Three spinless fermions in a box with two barriers, in one dimension

Three spinless fermions (ħ = m = 1) move in the continuum between hard walls at x = ±8, in the potential v(x) = χ[−3, −2] + 4χ[2, 3], where χ is 1 on its interval and 0 elsewhere. They have the softened dipolar repulsion w(r) = 1/(r² + 0.5625)^(3/2). E is the lowest level, and E′ the second level.

Bounds, including those on one-particle levels and Onsager's cost, are rounded outwards (lower ones down, upper ones up). Tabulated gaps come from the printed numbers.

The lowest one-particle levels are:
orbital | free wavenumber | energy to first order in v | certified at least
1 | (1/16)π | 0.0193 + 0.4850 | 0.1393
2 | (1/8)π | 0.0771 + 0.4290 | 0.1716
3 | (3/16)π | 0.1735 + 0.0234 | 0.1979
4 | (1/4)π | 0.3084 + 0.5114 | 0.5634
5 | (5/16)π | 0.4819 + 0.3641 | 0.6841
6 | (3/8)π | 0.6940 + 0.0861 | 0.7831
Dropping w gives E ≥ 0.1393 + 0.1716 + 0.1979 = 0.5088.

Onsager: w is positive definite, so the three particles with countercharges 0.3, 0.3 and 0.3 at −5.25, −0.25 and 5.25 have energy ≥ 0, self-terms included. In place of their repulsion, v gains 0.3w(|x + 5.25|) + 0.3w(|x + 0.25|) + 0.3w(|x − 5.25|), at a cost of ½(3 + 0.3² + 0.3² + 0.3²)w(0) + 0.09w(5) + 0.09w(5.5) + 0.09w(10.5) ≤ 3.877. The new levels give E ≥ 0.397 + 0.463 + 0.507 − 3.877 = −2.510, worse than dropping w.

A preliminary trial state gives E ≤ 0.54. Bazley's inequality w ≥ P[P(w + c)⁻¹P]⁻¹P − c holds for any projection P and shift c > 0. If P keeps the orbital products with energy under the cutoff 0.54 + 3c, all others stay at or above 0.54, and a finite matrix gives the bound. Projected singly, the pairs in the orbitals (1,2,3), even or odd under exchange, would trade means for harmonic means:
pair | number | ⟨w⟩ | 1/⟨1/(w + 0.1)⟩ − 0.1
(1,2) odd | 1 | 0.0076 − 0.0052 ≈ 0.0024 | 0.0021
(1,3) odd | 1 | 0.251 − 0.231 ≈ 0.020 | 0.013
(2,3) odd | 1 | 0.024 − 0.016 ≈ 0.008 | 0.007
First order is about 0.5088 + 0.0024 + 0.020 + 0.008 ≈ 0.539. The cutoff 0.84 keeps one state and gives 0.531. The best trial state's main configurations in the first eight orbitals have these uncertified weights.
orbitals | energy | in that matrix's lowest state | in the best trial state
(1,2,3) | 0.1393 + 0.1716 + 0.1979 = 0.5088 | 1.0000 | 0.9972
(2,3,4) | 0.1716 + 0.1979 + 0.5634 = 0.9329 | left out | 0.0020
(2,4,6) | 0.1716 + 0.5634 + 0.7831 = 1.5181 | left out | 0.0002
all others | – | under 0.0005 | 0.0006

Rayleigh–Ritz gives upper bounds, and gaps are relative to w's effect, 0.0276.
c | cutoff | states | lower | upper | gap | time
0.1 | 0.84 | 1 | 0.5316 | 0.5387 | 26% | 50 ms
0.2 | 1.14 | 9 | 0.5342 | 0.5373 | 11% | 50 ms
0.5 | 2.04 | 28 | 0.5356 | 0.5368 | 4.3% | 60 ms
1 | 3.54 | 98 | 0.53615 | 0.53651 | 1.3% | 90 ms
2 | 6.54 | 316 | 0.53631 | 0.53644 | 0.47% | 0.14 s
5 | 15.54 | 1488 | 0.536360 | 0.536420 | 0.22% | 2.2 s
So 0.536360 ≤ E ≤ 0.536420. Even without w, the enclosures of the orbital energies would leave a gap of 5.7×10⁻⁵. The trial state has ⟨Σw⟩ ≈ 0.0258 and largest natural occupations 1.000, 1.000, 1.000, under 0.001.

The same method encloses the other states.
state | bound without w | main orbitals and weight | lower | upper | minus E
second level | 0.8743 | (1,2,4), 71% | 0.95530 | 0.95543 | [0.418880, 0.419070]
third level | 0.9006 | (2,3,4), 71% | 1.01601 | 1.01618 | [0.479590, 0.479820]

Other repulsions give:
w | E | E′ − E
0.1/(r² + 0.5625)^(3/2) | [0.51181, 0.51188] | [0.37446, 0.37463]
0.25/(r² + 0.5625)^(3/2) | [0.51613, 0.51620] | [0.38610, 0.38632]
0.5/(r² + 0.5625)^(3/2) | [0.52309, 0.52316] | [0.40094, 0.40123]
1.5/(r² + 0.5625)^(3/2) | [0.54894, 0.54902] | [0.42882, 0.42915]